Closing an energy window from both sides: 9 electrons in 8 orbitals of the radical [CH2]NC with its N–H6 bond stretched to 1.15 Å

The radical C₂H₆N (SMILES [CH2]NC, with its heavy atoms numbered from the left), with its N–H6 bond stretched from 1.01 to 1.15 Å. Bond lengths in Å: C1–N 1.39; C3–H7 1.09. We keep 9 electrons in 8 localized ROHF/6-31G orbitals of the doublet, and freeze the other 16. Filled in the mean field: 1 = σ(C1–N), 2 = σ(N–H6), 3 = σ(C3–H7), 4 = π(C1–N). Half filled: 5 = π*(C1–N). Empty: 6 = σ*(N–H6), 7 = σ*(C3–H7), 8 = σ*(C1–N).

H = Σ h_pq E_pq + ½ Σ (pq|rs)(E_pq E_rs − δ_qr E_ps), where E_pq = a_p†a_q + b_p†b_q, and a and b annihilate up and down electrons. Our bounds are for this finite model, defined by these rounded integrals, with h_pq = h_qp, (pq|rs) = (qp|rs) = (rs|pq) and all others zero. Repulsion integrals under 15 were replaced by their mean field. All energies are in millihartree.
h11 = −4580, h22 = −4026, h33 = −3063, h44 = −3935, h55 = −2899, h66 = −3166, h77 = −2185, h88 = −3319, h12 = −178, h13 = −31, h14 = −7, h15 = −48, h16 = −38, h17 = 18, h18 = 482, h23 = 43, h24 = −88, h25 = −35, h26 = −660, h27 = −54, h28 = 70, h34 = −17, h35 = 2, h36 = 12, h37 = −184, h45 = 298, h48 = −11, h56 = 6, h57 = 5, h58 = 71, h67 = 1, h68 = 13, h78 = 42
(11|11) = 768, (11|22) = 465, (11|33) = 255, (11|44) = 556, (11|55) = 452, (11|66) = 450, (11|77) = 252, (11|88) = 684, (22|22) = 690, (22|33) = 231, (22|44) = 492, (22|55) = 307, (22|66) = 641, (22|77) = 237, (22|88) = 441, (33|33) = 685, (33|44) = 264, (33|55) = 209, (33|66) = 224, (33|77) = 633, (33|88) = 242, (44|44) = 601, (44|55) = 380, (44|66) = 469, (44|77) = 263, (44|88) = 516, (55|55) = 508, (55|66) = 292, (55|77) = 207, (55|88) = 479, (66|66) = 647, (66|77) = 229, (66|88) = 428, (77|77) = 633, (77|88) = 241, (88|88) = 673
(12|12) = 25, (14|14) = 66, (15|15) = 18, (16|16) = 25, (18|18) = 160, (24|24) = 35, (26|26) = 175, (28|28) = 20, (37|37) = 158, (45|45) = 80, (46|46) = 21, (48|48) = 32, (58|58) = 32, (68|68) = 20
(11|15) = 16, (11|17) = −18, (11|18) = −71, (11|26) = 133, (11|27) = 16, (11|28) = −26, (11|37) = 24, (11|45) = −27, (11|48) = −23, (11|67) = 15, (22|12) = 38, (22|16) = 34, (22|18) = −105, (22|24) = 21, (22|25) = 26, (22|26) = 48, (22|27) = 30, (22|36) = −18, (22|37) = 35, (22|45) = −83, (22|48) = 28, (22|58) = −25, (33|16) = −15, (33|18) = −24, (33|26) = 39, (33|27) = −19, (33|36) = 24, (33|45) = −24, (44|14) = 32, (44|18) = −102, (44|24) = 19, (44|26) = 131, (44|27) = 15, (44|37) = 32, (44|45) = −95, (44|58) = −21, (44|68) = 18, (55|14) = −25, (55|18) = 58, (55|26) = 52, (55|28) = −18, (55|45) = 65, (55|48) = −25, (66|12) = 25, (66|16) = 26, (66|18) = −109, (66|24) = 19, (66|25) = 25, (66|27) = 28, (66|36) = −19, (66|37) = 32, (66|45) = −80, (66|48) = 23, (66|58) = −22, (77|18) = −26, (77|26) = 38, (77|27) = −19, (77|36) = 22, (77|45) = −26, (88|14) = −24, (88|15) = 15, (88|18) = −28, (88|26) = 125, (88|27) = 15, (88|28) = −22, (88|37) = 23, (88|48) = −17
(12|16) = 22, (12|68) = −16, (14|18) = −27, (14|24) = 19, (14|45) = −32, (14|58) = 25, (15|58) = 15, (16|68) = −19, (18|26) = −58, (18|45) = 77, (18|48) = −25, (18|58) = 16, (24|45) = −16, (24|46) = 23, (26|45) = −37, (26|67) = 15, (28|68) = 17, (45|48) = −20

We want a narrow window on the energy E of the lowest doublet. Is the lower bound or the trial state more at fault? The variational 2-RDM (two-electron reduced density matrix) lower bound, or bootstrap, is a semidefinite program. Its unknowns are the one- and two-body moments (expectation values), and it minimizes ⟨H⟩ under conditions that the true state meets. The moments that it finds, the minimizer, need not be those of any state. They can be taken real, and averaged over spin rotations. For an open shell, averaging over rotations makes the program smaller but the bound weaker. We start with the sum rules ⟨N⟩ = 9, ⟨E_pq N⟩ = 9⟨E_pq⟩ and ⟨S²⟩ = ¾, and with ⟨O†O⟩ ≥ 0 for every O that removes two electrons (the P condition), adds two (Q) or moves one (G). At each step we try further conditions, going on to larger ones, up to a limit, if none gains much. We shortlist them by their results, and from that list keep the cheapest that gains at least half as much as the best. We then try some larger trial states, and take the smallest that would gain more than that condition did. As if full CI were out of reach, we allow at most 1999 coefficients.

For orbital 1, say, n1 = E11, m1 = 2 − n1, q1 = n1 − 1, S1 is its spin, and z1, s1 and d1 project on zero, single and double occupation. A configuration lists the number of electrons in each orbital. The upper bound comes from a cheap configuration-interaction (CI) trial state, here CI in the configurations 22221000, 20221200, 22021020, 02221002, 12212001, 11221101, 21212100 and 12211002, at −20022.191. Its main configurations, with their weights rounded down, are 22221000 97.0%, 20221200 1.1%, 22021020 0.77%, 02221002 0.42%, 12212001 0.32%, 11221101 0.17%. We start from the minimizer's likeliest configuration, and add others, now and later, in order of their gains in perturbation theory. Numbers are computed in floating point unless they are called proved. Proved bounds are rounded outwards. Unproved energies and gains can be off by 1 in their last digit, as we round them so that they add up. Working uses the printed numbers, an expectation value given without working uses the unrounded moments, and a 0 may be a small number rounded.

Step 1. P, Q and G give −20032.387, which leaves a gap of 10.196. We show a few of the moments, rounded, in units of 10⁻⁴. We mostly pick ones that differ a lot from the trial state's, or that a test below depends on.
moment | meaning | trial state | minimizer
z3 | σ(C3–H7) empty | 78 | 88
m3n6 | holes in σ(C3–H7) times electrons in σ*(N–H6) | 0 | 177
n6n7 | electrons in σ*(N–H6) times electrons in σ*(C3–H7) | 0 | 181
S3·S5 | spin correlation of σ(C3–H7) and π*(C1–N) | 0 | 36
S5·S7 | spin correlation of π*(C1–N) and σ*(C3–H7) | 0 | 32
E81 | an electron from σ(C1–N) to σ*(C1–N) | 0 | −79
E81E54 | electrons from σ(C1–N) to σ*(C1–N) and from π(C1–N) to π*(C1–N) | −797 | −1087
Against the trial state, the minimizer changes the terms of H that move no electrons by +18.26. Among the others, it saves most on moving two electrons from σ(C1–N) and π(C1–N) to π*(C1–N) and σ*(C1–N) (−4.46), then an electron from σ(C1–N) to σ*(C1–N) (−3.87), then a pair from σ(N–H6) to σ*(N–H6) (−2.64).

Erdahl's T1 condition is ⟨O†O + OO†⟩ ≥ 0 for any sum O of products of three annihilators. The three-body terms cancel. T2 is like T1, but for products of a creator followed by two annihilators. The negative eigenvalues of the whole T1 matrix, over spin orbitals, add up to −1550 in those units, with most weight on products of the orbitals 126 (7%), 357 (7%), 158 (6%) and 558 (5%). Those of T2 add up to −7235, led by 8†26 (3%), 6†18 (2%), 8†18 (2%) and 6†26 (2%).

To find the numbered tests, we scan thousands of simple inequalities at the minimizer, and pick a few that it breaks, favouring short ones with a large estimated gain.

(1) W = S3·S6 − S3·S5 vanishes unless σ(C3–H7) has an unpaired electron. If only orbital 6 has one too, W ≥ −¾, and if only 5 has, W ≥ −¼. If both have, W is 0 in the quartet and ±½√3 in the doublets. So, rounding down, W ≥ −⅞ s3.
⟨⅞ s3 + S3·S6 − S3·S5⟩ = ⅞(2) + (−2) − 36 ≈ −36, which is impossible. The trial state gives 0.

(2) An odd number of electrons in π*(C1–N) leaves a net spin. With Y = q5 and T = 2 S3 − S5 + 2 S7, Y + 2Tz is odd, so its square is at least 1, and averaging over rotations gives 3Y² + 4T² ≥ 3.
⟨Y²⟩ = ⟨1 − s5⟩ = 10000 − 9888 = 112
⟨T²⟩ = ⟨3 s3 + ¾ s5 + 3 s7 − 4 S3·S5 + 8 S3·S7 − 4 S5·S7⟩ = 3(2) + ¾(9888) + 3(2) − 4(36) + 8(0) − 4(32) = 7156
⟨3Y² + 4T² − 3⟩ = 3(112) + 4(7156) − 30000 = −1040, which is impossible. The trial state gives 0.

T2′ extends T2 by letting each of its two squares add its own single annihilators, on any of the same orbitals, to O. Braces limit O to some orbitals. Three sets in braces give the orbitals for each of O's three factors. Doublet or quartet limits O to that spin. We can ask that a few orbitals have a positive reduced density matrix, with only the electron numbers and spins that the other orbitals can complete. Its higher moments are new unknowns, shared with any other condition on those orbitals.
A condition's cost is its number of Lagrange multipliers: one for an equation or inequality, and r(r + 1)/2 for each spin block with r rows, which makes 6304 for P, Q and G. Its least eigenvalue is that of its matrix at the current minimizer, in the moments' units, with a row for each distinct product of operators. Its gain is the rise in the bound when we add it and solve again. A density matrix has a row for each allowed state. Higher moments are chosen to make the least eigenvalue as large as possible, even where kept conditions share them.
To search for good orbitals for a type of condition, we estimate the gains of many choices, solve with up to three of the most promising, and list the best. Other candidates may just take the orbitals of a numbered test. In all we solve with 11 conditions, and list 7.
condition | cost | least eigenvalue | gain
(1) alone | 1 | – | 0.015
density matrix of {3,5,6} | 105 | −4.5 | 0.016
(2) for every choice of orbitals | 168 | – | 0.082
T2 on {1,4,8}†{5}{1,4,5,8} | 276 | −34 | 1.034
T2′ on {1,5,8} | 606 | −30 | 0.776
quartet T1 on {1,2,4,5,6,7,8} | 630 | −19 | 0.475
T1 on {1,2,4,5,8} | 875 | −44 | 1.654
We keep T2 on {1,4,8}†{5}{1,4,5,8}, and the gap falls to 9.162.

We can also lower the upper bound. The trial state has 15 coefficients, one for each spin-adapted configuration, and we try some with more.
trial state | coefficients | fall in energy
the same CI with 22212000, 22201002, 12221001, 22202001, 20021220, 00221202, 11221200 and 10212201 added | 26 | 2.929
multireference CISD (up to two electrons moved from 22221000 or 20221200) | 470 | 4.499
CISDT (up to three electrons moved from 22221000) | 984 | 3.727
CI with at most three singly occupied orbitals | 1400 | 1.366
We move to the same CI with 22212000, 22201002, 12221001, 22202001, 20021220, 00221202, 11221200 and 10212201 added, at −20025.120, and the gap falls to 6.233.

Step 2.
moment | meaning | trial state | minimizer
m3n6 | holes in σ(C3–H7) times electrons in σ*(N–H6) | 4 | 183
m4n8 | holes in π(C1–N) times electrons in σ*(C1–N) | 67 | 127
n6n7 | electrons in σ*(N–H6) times electrons in σ*(C3–H7) | 4 | 185
S5·S7 | spin correlation of π*(C1–N) and σ*(C3–H7) | 0 | 22
E81E54 | electrons from σ(C1–N) to σ*(C1–N) and from π(C1–N) to π*(C1–N) | −893 | −1043

The negative eigenvalues of T1 add up to −1542, led by 126 (6%), 357 (5%), 246 (5%) and 256 (5%). Those of T2 add up to −7258, led by 8†26 (3%), 2†18 (2%), 6†26 (2%) and 6†18 (2%).

(3) An odd number of electrons in σ(C1–N), π(C1–N), π*(C1–N) and σ*(C1–N) leaves a net spin. With Y = m1 + m4 − q5 − n8 and T = S1 + S4 + S5 + S8, Y + 2Tz is odd, so 3Y² + 4T² ≥ 3.
⟨Y²⟩ = ⟨1 + m1 + m4 + n8 + 2 z1 + 2 z4 − s5 + 2 d8 + 2 m1m4 − 2 m1q5 − 2 m1n8 − 2 m4q5 − 2 m4n8 + 2 q5n8⟩ = 10000 + 185 + 131 + 213 + 2(52) + 2(32) − 9869 + 2(66) + 2(82) − 2(27) − 2(292) − 2(91) − 2(127) + 2(9) = 68
⟨T²⟩ = ⟨¾ s1 + ¾ s4 + ¾ s5 + ¾ s8 + 2 S1·S4 + 2 S1·S5 + 2 S1·S8 + 2 S4·S5 + 2 S4·S8 + 2 S5·S8⟩ = ¾(80) + ¾(68) + ¾(9869) + ¾(81) + 2(−2) + 2(−3) + 2(−51) + 2(−19) + 2(2) + 2(−6) = 7415.5
⟨3Y² + 4T² − 3⟩ = 3(68) + 4(7415.5) − 30000 = −134, which is impossible. The trial state gives 9.5.

(4) The spin of π*(C1–N) can couple to σ*(C3–H7) only while that holds one electron, and S5·S7 is −¾ in a singlet and ¼ in a triplet. So S5·S7 ≤ ¼ s7.
⟨¼ s7 − S5·S7⟩ = ¼(3) − 22 = −21.25, which is impossible. The trial state gives 0.

We solve with 11 conditions, and list 8.
condition | cost | least eigenvalue | gain
(3) alone | 1 | – | 0.078
(4) alone | 1 | – | 0.005
density matrix of {5,7} | 15 | −11 | 0.005
T2′ on {3,5} | 81 | −35 | 0.007
density matrices of {1,3,7}, {1,6,7}, {2,6,8} and {3,7,8} | 420 | −2.8 | 0.434
T1 on {1,2,4,5,8} | 875 | −20 | 0.794
density matrix of {1,4,5,8} | 944 | −0.45 | 1.008
T2 on {1,2,6}†{1,2,6}{1,7,8} | 1626 | −23 | 0.353
We keep T1 on {1,2,4,5,8}, and the gap falls to 5.439.

trial state | coefficients | fall in energy
the same CI with 02221200, 22201200, 12220002 and 02021022 added | 30 | 0.727
CI with a fixed number of electrons in each group of orbitals (2 in {1,8}, 2 in {2,6}, 2 in {3,7}, 3 in {4,5}) | 152 | −1.140
CI with at most one singly occupied orbital | 280 | −12.360
CISDT (up to three electrons moved from 22221000) | 984 | 0.798
We move to CISDT (up to three electrons moved from 22221000), at −20025.918, and the gap falls to 4.641.

Step 3.
moment | meaning | trial state | minimizer
m3n6 | holes in σ(C3–H7) times electrons in σ*(N–H6) | 1 | 169
n6n7 | electrons in σ*(N–H6) times electrons in σ*(C3–H7) | 0 | 167
S3·S5 | spin correlation of σ(C3–H7) and π*(C1–N) | 0 | 27
S5·S7 | spin correlation of π*(C1–N) and σ*(C3–H7) | 0 | 21
E62² | a pair from σ(N–H6) to σ*(N–H6) | −2143 | −2275
Against the trial state, the minimizer changes the terms of H that move no electrons by +10.64. Among the others, it saves most on moving a pair from σ(N–H6) to σ*(N–H6) (−2.30), then a pair from σ(C3–H7) to σ*(C3–H7) (−2.16), then two electrons from σ(C1–N) and π(C1–N) to π*(C1–N) and σ*(C1–N) (−1.77).

The negative eigenvalues of T1 add up to −1384, led by 357 (6%), 126 (5%), 267 (5%) and 246 (4%). Those of T2 add up to −6346, led by 8†26 (2%), 6†26 (2%), 2†18 (2%) and 1†26 (2%).

(5) This tests the spins and occupations of σ(C3–H7), π*(C1–N) and σ*(C3–H7) with the T2 operators u = E53a7, v = E57a3 and w = E86a3, writing (u,v) for ⟨u†v + vu†⟩.
(u,u) = ⟨½ m3 + ½ n7 + ½ m3q5 − ½ m3n7 − ½ q5n7 − 2 S3·S5⟩ = ½(179) + ½(180) + ½(18) − ½(354) − ½(18) − 2(27) = −51.5, which is already impossible
(v,v) = ⟨½ m3 + ½ n7 + ½ m3q5 − ½ m3n7 − ½ q5n7 − 2 S5·S7⟩ = ½(179) + ½(180) + ½(18) − ½(354) − ½(18) − 2(21) = −39.5, which is already impossible
(w,w) = ⟨n6 − ½ m3n6 + ½ m3n8 − ½ n6n8 − 2 S6·S8⟩ = 337 − ½(169) + ½(136) − ½(128) − 2(−3) = 262.5
(u,v) = ⟨−¼ m3 − ¼ n7 − ¼ m3q5 + ¼ m3n7 + ¼ q5n7 + S3·S5 − S3·S7 + S5·S7⟩ = −¼(179) − ¼(180) − ¼(18) + ¼(354) + ¼(18) + 27 − 0 + 21 ≈ 47
(u,w) = ⟨−½ E75E86⟩ = −½(−50) = 25
(v,w) = ⟨E75E86⟩ = −50
For O = 5u − 4v − w, (O,O) = 25(−51.5) + 16(−39.5) + 262.5 − 40(47) − 10(25) + 8(−50) = −4187, which is impossible. The trial state gives 341.

We solve with 10 conditions, and list 7.
condition | cost | least eigenvalue | gain
(5) with any coefficients | 6 | −100 | 0.020
T2 on {5,8}†{3}{6,7} | 46 | −34 | 0.025
T2′ on {1,3,7} | 606 | −48 | 0.148
T1 on {1,2,4,6,8} | 875 | −22 | 0.464
density matrix of {1,4,5,8} | 944 | −0.24 | 0.470
density matrices of {1,2,6,8} and {1,3,6,7} | 1888 | −1.3 | 0.912
T2 on {1,2,6,8}†{1,2,6}{2,6,8} | 1896 | −26 | 0.388
We keep T1 on {1,2,4,6,8}, and the gap falls to 4.177.

trial state | coefficients | fall in energy
the same CI with 20021220, 00221202 and 10212201 added | 988 | 0.892
the same CI with 20021220, 00221202, 10212201, 02021022, 12012021, 01212102, 11021121 and 21012120 added | 1000 | 1.338
CISDTQ (up to four electrons moved from 22221000) | 1835 | 1.451
We move to the same CI with 20021220, 00221202 and 10212201 added, at −20026.810, and the gap falls to 3.285.

Step 4.
moment | meaning | trial state | minimizer
m2m3 | holes in σ(N–H6) times holes in σ(C3–H7) | 5 | 196
m3n6 | holes in σ(C3–H7) times electrons in σ*(N–H6) | 5 | 206
n6n7 | electrons in σ*(N–H6) times electrons in σ*(C3–H7) | 4 | 203
E73² | a pair from σ(C3–H7) to σ*(C3–H7) | −1774 | −1865
E72q5 | an electron from σ(N–H6) to σ*(C3–H7), times excess electrons in π*(C1–N) | 1 | 87

The negative eigenvalues of T1 add up to −1194, led by 357 (7%), 267 (6%), 256 (6%) and 378 (5%). Those of T2 add up to −5636, led by 6†27 (2%), 2†36 (2%), 5†37 (2%) and 6†26 (2%).

(6) This tests the amplitude for moving an electron from σ(N–H6) to σ*(C3–H7) with the T2′ operators u = E27a3 and v = q5a3.
(u,u) = ⟨m3 − ½ m2m3 + ½ m2n7 − ½ m3n7 − 2 S2·S7⟩ = 178 − ½(196) + ½(195) − ½(352) − 2(−1) = 3.5
(v,v) = ⟨1 − s5⟩ = 10000 − 9884 = 116
(u,v) = ⟨E72q5⟩ = 87
For O = 2u − v, (O,O) = 4(3.5) + 116 − 4(87) = −218, which is impossible. The trial state gives 87.

We solve with 9 conditions, and list 6.
condition | cost | least eigenvalue | gain
T2′ on {2,5,7} | 606 | −31 | 0.085
density matrix of {2,3,5,7} | 944 | −0.87 | 0.254
density matrix of {1,4,5,8} | 944 | −0.28 | 0.486
density matrices of {1,3,6,7} and {1,4,5,8} | 1888 | −1.4 | 0.853
density matrices of {1,2,6,8} and {1,3,6,7} | 1888 | −1.4 | 0.540
T1 on {1,2,3,5,6,7} | 2695 | −34 | 0.323
We keep the density matrix of {1,4,5,8}, and the gap falls to 2.799.

trial state | coefficients | fall in energy
the same CI with 02021022, 12012021 and 01212102 added | 993 | 0.363
the same CI with 02021022, 12012021, 01212102, 11021121, 21012120, 10211202, 20201202 and 12011022 added | 1005 | 0.489
CISDTQ (up to four electrons moved from 22221000) | 1835 | 0.559
We move to the same CI with 02021022, 12012021, 01212102, 11021121, 21012120, 10211202, 20201202 and 12011022 added, at −20027.299, and the gap falls to 2.310.

We stop here, at our limit of four steps.

These four additions cost 2970. Leaving out each addition in turn would lose 0.000, 0.058, 0.480 and 0.486. So T2 on {1,4,8}†{5}{1,4,5,8} could now be dropped. For comparison, with the last trial state, P, Q and G would leave 1.843 with all of T1 at a cost of 15792, or 0.231 with all of T2′ at a cost of 164856.

For the member of the multiplet with Sz = S, which S₊ annihilates, instead of the average over rotations, P, Q and G alone would cost 18200 and leave an energy gap of 2.572.

For the conditions that we kept, the Lagrange multipliers write H as a constant plus terms with nonnegative expectation values (a sum-of-squares certificate, too long to print). Rounding them and the trial state, checking in exact arithmetic and rounding the result outwards proves −20029.610 ≤ E ≤ −20027.298.
Evaluating the certificate in the trial state shows where the remaining gap is, rounded so as to add up: 0.073 in P, 0.311 in Q, 1.338 in G, 0.104 in T1 on {1,2,4,5,8}, 0.263 in T1 on {1,2,4,6,8} and 0.221 in the density matrix of {1,4,5,8}. The other condition has under 0.001. Full CI, which is affordable here, gives −20027.387, so 0.088 of the gap is the trial state's own error.